Onsager's bound for 8 line charges in an anisotropic harmonic trap

8 classical line charges (or point vortices) move in a plane: 6 of kind A (charge q = 1) and 2 of kind B (charge q = 8). A pair at distance r has the energy −qq′ ln r, and the trap gives each particle q(x² + 6y²)/2. Enclose the lowest energy E₀.

Bounds are rounded outwards (lower ones down, upper ones up). Gaps come from the printed bounds.

Onsager's idea is to smear each charge over a disc of radius a. By Newton's theorem that can only lower the repulsions, and it adds the self-energy q²(1/8 − ½ ln a). The result is a charged fluid, whose energy is convex in its density, so it can't lie below the fluid's equilibrium.

The fluid. A uniform ellipse with charge Q = 22 and semi-axes X, Y has the inner field 2Q(x/X, y/Y)/(X + Y). To cancel the trap it needs X(X + Y) = 44 and Y(X + Y) = 22/3. So (X + Y)² = 154/3, X = 6.1412 and Y = 1.0235. Its energy is Q²[3/8 − ½ ln((X + Y)/2)] = 484[3/8 − ¼ ln(77/6)] = −127.30.

Smearing also raises a particle's trap energy by (7/8)qa². The two costs are least at a² = (2/7)q, when the disc has the fluid's density, and then total q²(3/8 − ½ ln a). The table uses the unrounded a.
kind | a | cost each | cost in all
A | 0.5345 | 0.68819 | 4.13
B | 1.5119 | 10.77314 | 21.55
Subtracting 25.68 gives E₀ ≥ −152.98.

The best of 300 numerical descents gives −152.98 ≤ E₀ ≤ −148.36. Smearing adds 9.571 to each of its second moments Σqx², which the table compares with the fluid's.
axis | fluid's edge | farthest particle | fluid's moment | crystal's | smeared crystal's
x | 6.14 | 5.37 | 207.4 | 174.5 | 184.1
y | 1.02 | 0.15 | 5.762 | 0.08599 | 9.657

Overlapping discs account for 0.7% of the gap (uncertified, from unrounded values): 4 AA pairs within 1.07, the closest at 0.78. The rest is the smeared crystal's energy above the fluid's. Relative to Σq² = 134, the gap is 3.4%. Other shapes, each at its best size, do no better:
smearing | lower bound | gap
hollow rings | −159.5 | 8.3%
Gaussian clouds | −155.56 | 5.4%
discs of one radius, 1.319 | −159.0 | 7.9%